A Peierls distortion of the Hubbard model on a chain with four-rings and five sites per cell at n = 1

Spin-½ electrons move on an infinite one-dimensional lattice with sites A, B, C, D and E in each cell. Each cell's bonds, with the far end's cell offset in brackets, are of two types:
  α: A–B, B–C, A–B(1), C–B(1)
  β: A–D, C–E
Coordination numbers are 3 for A and C, 4 for B, and 1 for D and E.

  H = −Σ_bonds t T_ij + Σ_sites (U/2) q_i²,

with T_ij = Σ_σ (c†_iσ c_jσ + h.c.) and q_i = n_i − 1. Here t = 1 and U = 3. There is n = 1 electron per site, and e is the ground-state energy per site. A static distortion multiplies t by 1 + u on A–B and A–B(1), and by 1 − u on B–C and C–B(1), at an elastic cost Ku² per site, with |u| ≤ 1. For which K does the minimum of Φ = e(u) + Ku² provably lie at u ≠ 0, and where?

Bounds on e, Φ and |u| are rounded outwards (lower ones down, upper ones up), and the limits on K down. Gaps come from the printed numbers.

Lower bounds come from Anderson's argument. In a symmetry-averaged state equivalent terms have equal means, so one cell of H has the same mean as any cluster operator h with the same total coefficient for each type of term. That mean is at least the lowest level of h over all particle numbers, or the sum of these if several clusters share h. The equivalent sites are A ~ C and D ~ E. At u ≠ 0 only the symmetries that keep the distortion count, so some types split. The coefficients are optimized on the sites A0 B0 C0 D0 (I) and B0 C0 E0 B1 (II), and then on A0 A1 B1 C1 D1 E1 A2 B2, there with T_ij and S_i·S_j allowed on further pairs (S_i the spin at i), in 5 s a point. Sites are named by position, so B1 is site B of cell 1. Upper bounds are from matrix-product states of bond dimension up to 56. The gap between the two is given relative to the energy 0.715 that the undistorted trial state gains over uncorrelated sites, filled at random so as to minimize just the on-site terms. These have energy 0.

At u = 0, with sites numbered from 1 as listed, the coefficients on four sites round to
  h on I = −0.08 T_12 − 0.08 T_23 + 0.28 q_2².
  h on II = −3.84(T_12 + T_24)/2 − 2 T_23 + 3 q_2² + 1.22(q_1² + q_4²)/2 + 3 q_3².
With 0, 1, 2, … electrons the lowest levels are about 0.28, −0.04, −0.126, −0.126, −0.126, −0.126, −0.126, −0.04, 0.28 on I; 7.22, 1.39, −2.84, −4.16, −4.547, −4.16, −2.84, 1.39, 7.22 on II. The proved minima give e ≥ [−0.1261 − 4.5469]/5 ≥ −0.935.

At u = 0.5, the coefficients on four sites round to
  h on I = −3 T_12 − T_14 − 0.43 T_23 + 1.5 q_1² + 1.5 q_2² − 0.04 q_3² + 1.5 q_4².
  h on II = −0.57(T_12 + T_24)/2 − T_23 + 1.54 q_2² + 1.5 q_3².
The levels are about 4.46, −0.22, −3.76, −5.006, −5.009, −5.006, −3.76, −0.22, 4.46 on I; 3.04, 0.49, −1.090, −1.106, −1.106, −1.106, −1.090, 0.49, 3.04 on II. The proved minima give e ≥ [−5.0088 − 1.1059]/5 ≥ −1.223.

The table's other lower bounds, including all those on 8 sites, come from separate certificates that are not shown. Unless stated otherwise, what follows uses the better lower bound in each row.
u | lower bound, 4 sites | lower bound, 8 sites | upper bound | gap
0 | −0.935 | −0.772 | −0.715 | 8.0%
0.1 | −1.056 | −0.773 | – | –
0.2 | −1.086 | −0.782 | −0.733 | 6.9%
0.3 | −1.124 | −0.801 | −0.753 | 6.7%
0.4 | −1.170 | −0.827 | −0.780 | 6.6%
0.5 | −1.223 | −0.860 | −0.811 | 6.9%
0.6 | −1.282 | −0.897 | −0.845 | 7.3%
0.8 | −1.416 | −0.982 | −0.925 | 8.0%
1 | −1.564 | −1.078 | – | –

The lattice distorts if some trial state has Φ below the lower bound at u = 0:
  u = 0.2: −0.733 is too high
  u = 0.3: −0.753 is too high
  u = 0.4: (−0.772 + 0.780)/0.4² proves it for K < 0.050
  u = 0.5: (−0.772 + 0.811)/0.5² proves it for K < 0.156
  u = 0.6: (−0.772 + 0.845)/0.6² proves it for K < 0.202
  u = 0.8: (−0.772 + 0.925)/0.8² proves it for K < 0.239
So u ≠ 0 for every K < 0.239. The bound from four sites would prove nothing. If the trial energy at u = 0 were exact, the limit would be 0.450.

A symmetry reverses u, and e is concave in u since H is linear in it. So between grid points e lies above the chords of the lower bounds. At K = 0.19 the best trial state has Φ ≤ −0.925 + 0.19 × 0.8² ≤ −0.803.
range of u | slope of the chord | Φ is at least | verdict
0 to 0.1 | −0.01 | −0.773 | excluded
0.1 to 0.2 | −0.09 | −0.775 | excluded
0.2 to 0.3 | −0.19 | −0.784 | excluded
0.3 to 0.4 | −0.26 | −0.797 | excluded
0.4 to 0.5 | −0.33 | −0.813 | possible
0.5 to 0.6 | −0.37 | −0.829 | possible
0.6 to 0.8 | −0.425 | −0.861 | possible
0.8 to 1 | −0.48 | −0.888 | possible
Solving for the crossings, and rounding outwards, leaves 0.43 ≤ |u| ≤ 1.

At K = 0.13, u = 0.8 gives Φ ≤ −0.841, which leaves 0.55 ≤ |u| ≤ 1. At K = 0.4, u = 0.2 gives Φ ≤ −0.717, which leaves |u| ≤ 0.85. At K = 1, u = 0 gives Φ ≤ −0.715, which leaves |u| ≤ 0.29.